Density-matrix bounds for isocyanoborane (H₂BNC) as the C–N bond stretches, (8e, 8o)

The model geometry is planar C2v, with these bond lengths in Å: B–N 1.43; C–N 1.18; each B–H 1.20. Angles: B–N–C 180°, H1–B–N 118°. From there C–N is set to r = 1, 1.18, 1.4, 1.7, 2, 2.4 and 2.9 Å, the pieces moving rigidly. At each point H is the Coulomb Hamiltonian of 8 electrons in the 8 natural orbitals of a ¹A₁ CASSCF/cc-pVDZ solution, with 6 inner orbitals (5 a₁, 1 b₂) kept full. This finite model is defined by its integrals in double precision, and its lower bounds say nothing about the continuum.

Orbitals at 1.18 Å (C2v labels; main atomic weights; outer means beyond the valence shells):
1 (a₁): σ(C–N); N 2p 41%, C 2s 30%
2 (a₁): on C; C 2p 48%, C 2s 48%
3 (b₁): π(B–N, C–N); N 2p 68%, C 2p 26%
4 (b₂): in-plane π(C–N); N 2p 64%, C 2p 34%
5 (b₁): π*(C–N); C 2p 72%, N 2p 27%
6 (b₂): in-plane π*(C–N); C 2p 64%, N 2p 34%
7 (a₁): σ*(C–N); C 2p 37%, N 2s 24%, C 2s 20%
8 (b₁): outer

E(r) is H's lowest singlet eigenvalue, in millihartree (mEh) from −118.154 hartree. The correlation energy will mean its depth below the restricted Hartree–Fock solution of H that is reached from Φ, the closed-shell determinant of these orbitals with most weight in that state. How do the lower bounds hold up along this path, and do MP2 or coupled cluster fall below them?

Energy bounds are rounded outwards (lower ones down, upper ones up), and MP2, CCSD and CCSD(T) energies towards E. The bounds' gaps, and the percentages that follow, come from the printed numbers.

⟨H⟩ is linear in the one- and two-electron density matrices (the moments), so its minimum under conditions that every state obeys is a lower bound, here certified in interval arithmetic. The minimizing moments are called the optimum. With annihilators a, occupations n = a†a and their total N, ⟨B†B⟩ ≥ 0 for any linear combination B of monomials aa (D), a†a† (Q) or a†a (G). For aaa (T1) or a†aa (T2), the three-electron terms cancel in ⟨B†B + BB†⟩ ≥ 0. The moments are spin-invariant, and obey the sum rules ⟨X(N − 8)⟩ = ⟨XS_z⟩ = 0 for X = 1 or a†a.

Full CI gives the trial state Ψ (¹A₁), which is numerically exact, so the gaps below are the lower bounds' own slack.
r | natural occupations | weight of Φ | correlation energy | E ≤
1 Å | 1.99 1.98 1.97 1.97 0.04 0.04 0.01 0.00 | 0.96 | 96.4 | −8.432
1.18 Å | 1.99 1.97 1.96 1.95 0.06 0.05 0.02 0.01 | 0.93 | 120 | −120.895
1.4 Å | 1.98 1.95 1.94 1.91 0.09 0.08 0.03 0.01 | 0.90 | 152 | −72.615
1.7 Å | 1.97 1.93 1.91 1.81 0.19 0.12 0.07 0.01 | 0.82 | 198 | 50.36
2 Å | 1.96 1.88 1.88 1.63 0.37 0.14 0.12 0.02 | 0.71 | 207 | 143.56
2.4 Å | 1.96 1.89 1.48 1.29 0.71 0.52 0.13 0.01 | 0.41 | 158 | 209.56
2.9 Å | 1.99 1.96 1.07 1.06 0.94 0.94 0.05 0.01 | 0.22 | 155 | 218.275

Lower bounds, with each gap as a share of the correlation energy:
r | DQ | DQG | DQG+T1 | DQG+T1+T2
1 Å | −410 (417%) | −16.93 (8.8%) | −12.03 (3.7%) | −8.715 (0.29%)
1.18 Å | −691 (475%) | −132.07 (9.3%) | −126.06 (4.3%) | −121.407 (0.43%)
1.4 Å | −959 (583%) | −88.33 (10%) | −80.80 (5.4%) | −73.654 (0.68%)
1.7 Å | −1844 (957%) | 26.3 (12%) | 35.78 (7.4%) | 47.74 (1.3%)
2 Å | −2391 (1224%) | 111.6 (15%) | 121.4 (11%) | 138.32 (2.5%)
2.4 Å | −2654 (1812%) | 177.3 (20%) | 186.3 (15%) | 203.09 (4.1%)
2.9 Å | −2643 (1846%) | 208.58 (6.3%) | 213.16 (3.3%) | 217.917 (0.23%)
mean seconds | 0.1 | 0.2 | 0.5 | 2.4

Next is the DQG optimum, uncertified. An eigenvalue is the least value of a condition's mean square over B with coefficients of norm 1 (– if above −10⁻⁵). At 2 Å and 2.4 Å another singlet is so close that the optimum may resemble a mixture of states.
r | DQG gap | largest difference from Ψ's occupations | T1 eigenvalue | T2 eigenvalue | gap closed by T1
1 Å | 8.498 | 0.0062 | −0.0050 | −0.0082 | 58%
1.18 Å | 11.175 | 0.010 | −0.0075 | −0.012 | 54%
1.4 Å | 15.715 | 0.019 | −0.012 | −0.017 | 48%
1.7 Å | 24.06 | 0.037 | −0.019 | −0.027 | 39%
2 Å | 31.96 | 0.079 | −0.025 | −0.046 | 31%
2.4 Å | 32.26 | 0.069 | −0.027 | −0.050 | 28%
2.9 Å | 9.695 | 0.065 | −0.051 | −0.083 | 47%

At 1.18 Å, Ψ has the leading weights |22220000⟩ 0.934, |22111100⟩ 0.015, |22200200⟩ 0.012 (digits are occupations of that point's natural orbitals, in order). The DQG optimum violates T2, for example on orbitals 4 [in-plane π(C–N)], 5 [π*(C–N)] and 6 [in-plane π*(C–N)]. For B = a†₅↓a₆↑a₄↑ (braces are anticommutators), {B†, B} = n₄↑(1−n₅↓)n₆↑ + (1−n₄↑)n₅↓(1−n₆↑) = n₅↓ − n₄↑n₅↓ + n₄↑n₆↑ − n₅↓n₆↑ has the mean 0.003 in Ψ, but −0.003 in that optimum. Alone, this inequality gives E ≥ −131.96, closing 1.0% of the gap.

That optimum also violates T1, for example on orbitals 2 [on C], 4 [in-plane π(C–N)] and 6 [in-plane π*(C–N)]. Take B₁ = a₆↑a₂↓a₂↑ and B₂ = a₆↑a₄↓a₄↑.
rounded mean of | Ψ | DQG
{B₁†, B₁} = n₂↑n₂↓n₆↑ + (1−n₂↑)(1−n₂↓)(1−n₆↑) = 1 − n₂↑ − n₂↓ − n₆↑ + n₂↑n₂↓ + n₂↑n₆↑ + n₂↓n₆↑ | 0.0346 | 0.0277
{B₂†, B₂} = n₄↑n₄↓n₆↑ + (1−n₄↑)(1−n₄↓)(1−n₆↑) | 0.0028 | −0.0004
{B₁†, B₂} = [n₆↑ + (1−n₆↑)]a†₂↑a†₂↓a₄↓a₄↑ = a†₂↑a†₂↓a₄↓a₄↑ | 0.0056 | 0.0077
The last column's −0.0004 for B₂ is already impossible, and the cross term makes it worse. For B = B₁ − 3B₂, ⟨B†B + BB†⟩ = 0.0277 − 9×0.0004 − 6×0.0077 = −0.0221, against 0.0262 in Ψ. Alone, this 2×2 block gives E ≥ −132.00, closing 0.6% of the gap.

At 2.4 Å, where the DQG gap is largest in mEh, Ψ has the leading weights |22220000⟩ 0.410, |22202000⟩ 0.174, |22111100⟩ 0.144. The DQG optimum violates T2, for example on orbitals 1 [C 2s], 4 [in-plane π(C–N)] and 5 [in-plane π*(C–N)]. Take B₁ = a†₁↓a₅↑a₁↑ and B₂ = a†₁↓a₄↑a₁↑.
rounded mean of | Ψ | DQG
{B₁†, B₁} = n₁↑(1−n₁↓)n₅↑ + (1−n₁↑)n₁↓(1−n₅↑) = n₁↓ − n₁↑n₁↓ + n₁↑n₅↑ − n₁↓n₅↑ | 0.002 | 0.001
{B₂†, B₂} = n₁↑(1−n₁↓)n₄↑ + (1−n₁↑)n₁↓(1−n₄↑) | 0.002 | 0.001
{B₁†, B₂} = [n₁↑(1−n₁↓) − (1−n₁↑)n₁↓]a†₅↑a₄↑ = (n₁↑ − n₁↓)a†₅↑a₄↑ | 0.000 | −0.010
In the last column the cross term's size exceeds the Cauchy–Schwarz limit √(0.001×0.001) = 0.001. For B = B₁ + B₂, ⟨B†B + BB†⟩ = 0.001 + 0.001 − 2×0.010 = −0.018, against 0.004 in Ψ. Alone, this 2×2 block gives E ≥ 177.9, closing 1.9% of the gap.

That optimum also violates T1, for example on orbitals 1 [C 2s], 2 [on N] and 7 [C 2p]. Take B₁ = a₂↑a₁↓a₁↑ and B₂ = a₇↓a₇↑a₂↑.
rounded mean of | Ψ | DQG
{B₁†, B₁} = n₁↑n₁↓n₂↑ + (1−n₁↑)(1−n₁↓)(1−n₂↑) = 1 − n₁↑ − n₁↓ − n₂↑ + n₁↑n₁↓ + n₁↑n₂↑ + n₁↓n₂↑ | 0.927 | 0.927
{B₂†, B₂} = n₂↑n₇↑n₇↓ + (1−n₂↑)(1−n₇↑)(1−n₇↓) | 0.015 | 0.010
{B₁†, B₂} = [n₂↑ + (1−n₂↑)]a†₁↑a†₁↓a₇↓a₇↑ = a†₁↑a†₁↓a₇↓a₇↑ | −0.098 | −0.139
In the last column the cross term's size exceeds the Cauchy–Schwarz limit √(0.927×0.010) = 0.096. For B = B₁ + 5B₂, ⟨B†B + BB†⟩ = 0.927 + 25×0.010 − 10×0.139 = −0.213, against 0.322 in Ψ. Alone, this 2×2 block gains next to nothing.

At 2.9 Å, Ψ has the leading weights |22111100⟩ 0.239, |22220000⟩ 0.217, |22200200⟩ 0.181. The DQG optimum violates T1, for example on orbitals 3 [π(C–N)], 4 [in-plane π(C–N)], 5 [π*(C–N)] and 6 [in-plane π*(C–N)]. Take B₁ = a₆↓a₆↑a₅↑ and B₂ = a₆↑a₄↓a₃↑.
rounded mean of | Ψ | DQG
{B₁†, B₁} = n₅↑n₆↑n₆↓ + (1−n₅↑)(1−n₆↑)(1−n₆↓) = 1 − n₅↑ − n₆↑ − n₆↓ + n₅↑n₆↑ + n₅↑n₆↓ + n₆↑n₆↓ | 0.382 | 0.311
{B₂†, B₂} = n₃↑n₄↓n₆↑ + (1−n₃↑)(1−n₄↓)(1−n₆↑) | 0.042 | 0.058
{B₁†, B₂} = −[n₆↑ + (1−n₆↑)]a†₅↑a†₆↓a₄↓a₃↑ = −a†₅↑a†₆↓a₄↓a₃↑ | −0.126 | −0.158
In the last column the cross term's size exceeds the Cauchy–Schwarz limit √(0.311×0.058) = 0.134. For B = B₁ + 2B₂, ⟨B†B + BB†⟩ = 0.311 + 4×0.058 − 4×0.158 = −0.089, against 0.046 in Ψ. Alone, this 2×2 block gains next to nothing.

MP2, CCSD (iterated from the CISD amplitudes) and CCSD(T) are floating-point values for the same H, on the restricted Hartree–Fock solution that Φ relaxes to. A value below a lower bound is marked with the first rung that shows it. A – means that the method was not run, the reference being too poor, or did not converge. Unmarked values lie above E.
r | HOMO–LUMO gap (hartree) | MP2 | CCSD | CCSD(T)
1 Å | 0.86 | 3.6 | −7.06 | −8.02
1.18 Å | 0.78 | −108.2 | −118.1 | −120.09
1.4 Å | 0.62 | −61.1 | −66.6 | −70.92
1.7 Å | 0.45 | 67.2 | 61.3 | 55.4
2 Å | 0.38 | 254.8 | 154.4 | 119.8 < DQG+T1
2.4 Å | 0.37 | 331.3 | – | –
2.9 Å | 0.38 | 341.4 | – | –
CCSD(T) is below this H's exact energy at 2 Å, by at least 138.32 − 119.8 = 18.52 mEh (8.9% of the correlation energy).

One point's lower bound and another's upper bound enclose E(2.9 Å) − E(1.18 Å), which the trial energies put at 339.17.
conditions | at least | at most | width over that
DQG | 208.58 − (−120.895) = 329.475 | 218.275 − (−132.07) = 350.345 | 6.2%
DQG+T1 | 213.16 − (−120.895) = 334.055 | 218.275 − (−126.06) = 344.335 | 3.0%
DQG+T1+T2 | 217.917 − (−120.895) = 338.812 | 218.275 − (−121.407) = 339.682 | 0.26%
DQG proves that 1.18 Å is the lowest of these points in this orbital space, whereas DQ cannot rule out 1 Å, 1.4 Å, 1.7 Å, 2 Å, 2.4 Å or 2.9 Å.